A sum of squares for the Majorana–Hubbard model on an infinite comb

The γᵢ are Hermitian, with γᵢγⱼ + γⱼγᵢ = 2δᵢⱼ, and both fermion parities are allowed. A string is a Hermitian product such as iγ₁γ₂, and squares to 1. H is the sum of h over all shifts of the site numbers by multiples of 2. Enclose the ground-state energy per cell, e₀, for
  (a) h = 2iγ₁γ₂ − 2iγ₁γ₃ + 3γ₁γ₂γ₃γ₄ + 2γ₁γ₂γ₃γ₅ − 2γ₁γ₃γ₅γ₇
  (b) h = iγ₁γ₂ − 2iγ₁γ₃ + 3γ₁γ₂γ₃γ₄ + 2γ₁γ₂γ₃γ₅ − γ₁γ₃γ₅γ₆
  (c) h = iγ₁γ₂ + iγ₁γ₃ + 2γ₁γ₂γ₃γ₄ + 2γ₁γ₂γ₃γ₅ + 2γ₁γ₃γ₅γ₆ + 2γ₁γ₃γ₅γ₇

Bounds are rounded outwards (lower ones down, upper ones up). Unless stated otherwise, percentages come from the rounded numbers as printed.

(a) Giving each term its own lowest eigenvalue, e₀ ≥ −11. The aim is to write the energy as a constant plus squares A†A, whose means cannot be negative. H is unchanged by shifts. Average the ground state over them, and write ≃ between operators that then have equal means. Take
  A₁ = 8 − 3γ₁γ₃γ₅γ₇ − 2γ₃γ₅γ₇γ₉ + 3iγ₅γ₆ + 4iγ₇γ₈
    A₁² = 102 − 48γ₁γ₃γ₅γ₇ − 32γ₃γ₅γ₇γ₉ + 48iγ₅γ₆ + 64iγ₇γ₈ − 24γ₅γ₆γ₇γ₈ ≃ 102 − 80γ₁γ₃γ₅γ₇ + 112iγ₁γ₂ − 24γ₁γ₂γ₃γ₄
  A₂ = 8 − 2γ₁γ₃γ₅γ₇ + 4γ₃γ₄γ₅γ₇ − 3iγ₅γ₇ + 2iγ₇γ₈ + 6γ₇γ₈γ₉γ₁₀ − γ₁γ₄
    A₂†A₂ = 134 − 40γ₁γ₃γ₅γ₇ + 60γ₃γ₄γ₅γ₇ − 48iγ₅γ₇ + 32iγ₇γ₈ + 96γ₇γ₈γ₉γ₁₀ − 12iγ₁γ₃ + 24iγ₃γ₄ − 24iγ₉γ₁₀ ≃ 134 − 40γ₁γ₃γ₅γ₇ + 60γ₁γ₂γ₃γ₅ − 60iγ₁γ₃ + 32iγ₁γ₂ + 96γ₁γ₂γ₃γ₄
Let W = A₁² + 4A₂†A₂, and compare it with the energy term by term:
operator | coefficient in W | in 120h
iγ₁γ₂ | 112 + 4·32 = 240 | 240
iγ₁γ₃ | 4·(−60) = −240 | −240
γ₁γ₂γ₃γ₄ | −24 + 4·96 = 360 | 360
γ₁γ₂γ₃γ₅ | 4·60 = 240 | 240
γ₁γ₃γ₅γ₇ | −80 + 4·(−40) = −240 | −240
1 | 102 + 4·134 = 638 | 0
So 120h ≃ W − 638. As ⟨W⟩ ≥ 0, e₀ ≥ −319/60 ≥ −5.3167.

For an upper bound, take the state with iγ₁γ₂ = −1, repeated every two sites. Only products of the fixed strings have nonzero means, so ⟨iγ₁γ₃⟩ = ⟨γ₁γ₂γ₃γ₅⟩ = ⟨γ₁γ₃γ₅γ₇⟩ = 0, ⟨γ₁γ₂γ₃γ₄⟩ = −1. This gives ⟨h⟩ = 2·(−1) + 3·(−1) = −5.

Hence −5.3167 ≤ e₀ ≤ −5, a gap of 6.3% of the trial energy's depth below the spectrum's mean (at 0). A ring of 16 sites gives −5.150 (uncertified). Of the unrounded lower bound's slack in that ring, in shares rounded to add up, the squares in turn hold 34%, 66%.

(b) Term by term, e₀ ≥ −9. Average as before. Take
  A₁ = 1 + iγ₁γ₂ + γ₁γ₂γ₃γ₅ − iγ₃γ₅
    A₁² = 4 + 4iγ₁γ₂ + 4γ₁γ₂γ₃γ₅ − 4iγ₃γ₅ ≃ 4 + 4iγ₁γ₂ + 4γ₁γ₂γ₃γ₅ − 4iγ₁γ₃
  A₂ = 4 + γ₁γ₂γ₃γ₅ − γ₁γ₃γ₅γ₆ + 2iγ₃γ₄ + 4γ₃γ₄γ₅γ₆ − 2iγ₅γ₆ − 2iγ₅γ₇ + 2γ₆γ₇
    A₂†A₂ = 50 + 8γ₁γ₂γ₃γ₅ − 8γ₁γ₃γ₅γ₆ + 32iγ₃γ₄ + 40γ₃γ₄γ₅γ₆ − 24iγ₅γ₆ − 24iγ₅γ₇ + 8γ₁γ₂γ₄γ₆ − 4iγ₁γ₃ − 4γ₁γ₃γ₅γ₇ + 24γ₃γ₄γ₅γ₇ ≃ 50 + 32γ₁γ₂γ₃γ₅ − 8γ₁γ₃γ₅γ₆ + 8iγ₁γ₂ + 40γ₁γ₂γ₃γ₄ − 28iγ₁γ₃ + 8γ₁γ₂γ₄γ₆ − 4γ₁γ₃γ₅γ₇
  A₃ = 3γ₃ + 3γ₆ + 2γ₁γ₂γ₄ − 3γ₅γ₇γ₈ + γ₅γ₇γ₉
    A₃†A₃ = 32 + 12γ₁γ₂γ₃γ₄ − 18γ₃γ₅γ₇γ₈ + 6γ₃γ₅γ₇γ₉ − 12γ₁γ₂γ₄γ₆ + 18γ₅γ₆γ₇γ₈ − 6γ₅γ₆γ₇γ₉ ≃ 32 + 30γ₁γ₂γ₃γ₄ − 18γ₁γ₃γ₅γ₆ + 6γ₁γ₃γ₅γ₇ − 12γ₁γ₂γ₄γ₆ − 6γ₁γ₂γ₃γ₅
Let W = 9A₁² + 3A₂†A₂ + 2A₃†A₃:
operator | in W | in 60h
iγ₁γ₂ | 9·4 + 3·8 = 60 | 60
iγ₁γ₃ | 9·(−4) + 3·(−28) = −120 | −120
γ₁γ₂γ₃γ₄ | 3·40 + 2·30 = 180 | 180
γ₁γ₂γ₃γ₅ | 9·4 + 3·32 + 2·(−6) = 120 | 120
γ₁γ₃γ₅γ₆ | 3·(−8) + 2·(−18) = −60 | −60
γ₁γ₂γ₄γ₆ | 3·8 + 2·(−12) = 0 | 0
γ₁γ₃γ₅γ₇ | 3·(−4) + 2·6 = 0 | 0
1 | 9·4 + 3·50 + 2·32 = 250 | 0
So 60h ≃ W − 250. Thus e₀ ≥ −25/6 ≥ −4.1667.

For an upper bound, take the state with iγ₁γ₂ = −1, repeated every two sites. Then ⟨iγ₁γ₃⟩ = ⟨γ₁γ₂γ₃γ₅⟩ = ⟨γ₁γ₃γ₅γ₆⟩ = 0, ⟨γ₁γ₂γ₃γ₄⟩ = −1. This gives ⟨h⟩ = −1 + 3·(−1) = −4.

Hence −4.1667 ≤ e₀ ≤ −4, a gap of 4.2% of the trial energy's depth below the spectrum's mean (at 0). A ring of 16 sites gives −4.071. The squares hold 8%, 65%, 27%.

(c) Term by term, e₀ ≥ −10. Average as before. Take
  A₁ = 2iγ₃γ₅ − γ₅γ₆γ₇γ₈ − γ₅γ₆γ₇γ₉ + γ₁γ₅ − 2γ₄γ₅
    A₁†A₁ = 11 + 4iγ₁γ₃ + 8iγ₃γ₄ + 2γ₁γ₆γ₇γ₈ − 4γ₄γ₆γ₇γ₈ + 2γ₁γ₆γ₇γ₉ − 4γ₄γ₆γ₇γ₉ ≃ 11 + 4iγ₁γ₃ + 8iγ₁γ₂ + 2γ₁γ₆γ₇γ₈ − 4γ₂γ₄γ₅γ₆ + 2γ₁γ₆γ₇γ₉ − 4γ₂γ₄γ₅γ₇
  A₂ = 9 + 2iγ₁γ₃ + 2γ₁γ₃γ₅γ₆ + 2γ₁γ₃γ₅γ₇ + iγ₃γ₄ + 4γ₃γ₄γ₅γ₆ + 4γ₃γ₄γ₅γ₇ + 2γ₃γ₅γ₇γ₈ + 2γ₃γ₅γ₇γ₉
    A₂² = 134 + 36iγ₁γ₃ + 36γ₁γ₃γ₅γ₆ + 36γ₁γ₃γ₅γ₇ + 18iγ₃γ₄ + 72γ₃γ₄γ₅γ₆ + 72γ₃γ₄γ₅γ₇ + 36γ₃γ₅γ₇γ₈ + 36γ₃γ₅γ₇γ₉ − 16iγ₅γ₆ − 16iγ₅γ₇ − 8γ₁γ₆γ₇γ₈ − 8γ₁γ₆γ₇γ₉ + 16γ₄γ₆γ₇γ₈ + 16γ₄γ₆γ₇γ₉ ≃ 134 + 20iγ₁γ₃ + 72γ₁γ₃γ₅γ₆ + 72γ₁γ₃γ₅γ₇ + 2iγ₁γ₂ + 72γ₁γ₂γ₃γ₄ + 72γ₁γ₂γ₃γ₅ − 8γ₁γ₆γ₇γ₈ − 8γ₁γ₆γ₇γ₉ + 16γ₂γ₄γ₅γ₆ + 16γ₂γ₄γ₅γ₇
Let W = 4A₁†A₁ + A₂²:
operator | in W | in 36h
iγ₁γ₂ | 4·8 + 2 = 34 | 36
iγ₁γ₃ | 4·4 + 20 = 36 | 36
γ₁γ₂γ₃γ₄ | 72 | 72
γ₁γ₂γ₃γ₅ | 72 | 72
γ₁γ₃γ₅γ₆ | 72 | 72
γ₁γ₃γ₅γ₇ | 72 | 72
γ₁γ₆γ₇γ₈ | 4·2 − 8 = 0 | 0
γ₂γ₄γ₅γ₆ | 4·(−4) + 16 = 0 | 0
γ₁γ₆γ₇γ₉ | 4·2 − 8 = 0 | 0
γ₂γ₄γ₅γ₇ | 4·(−4) + 16 = 0 | 0
1 | 4·11 + 134 = 178 | 0
So 36h ≃ W − 178 + 2iγ₁γ₂. As ⟨W⟩ ≥ 0 and no string's mean exceeds 1 in size, e₀ ≥ (−178 − 2)/36 = −5.

For an upper bound, start from the state with iγ₁γ₂ = −1, repeated every two sites. With c = cos θ and s = sin θ, U = exp(iθG/2) has U†PU = cP + i·sPG if P anticommutes with G. Apply U, with all its repeats, for
  G = iγ₁γ₄, c₁ = 15/17, s₁ = 8/17
Only products of the fixed strings have nonzero means in the starting state, so ⟨iγ₁γ₂⟩ = ⟨γ₁γ₂γ₃γ₄⟩ = −c₁² = −225/289, ⟨iγ₁γ₃⟩ = ⟨γ₁γ₃γ₅γ₆⟩ = −c₁s₁ = −120/289, ⟨γ₁γ₂γ₃γ₅⟩ = −c₁³s₁ = −27000/83521, ⟨γ₁γ₃γ₅γ₇⟩ = −c₁²s₁² = −14400/83521. This gives ⟨h⟩ = −225/289 − 120/289 + 2·(−225/289) + 2·(−27000/83521) + 2·(−120/289) + 2·(−14400/83521) ≤ −4.5726.

Hence −5 ≤ e₀ ≤ −4.5726, a gap of 9.3% of the trial energy's depth below the spectrum's mean (at 0). A ring of 16 sites gives −4.764. The squares hold 22%, 71%, and the leftover terms 7%.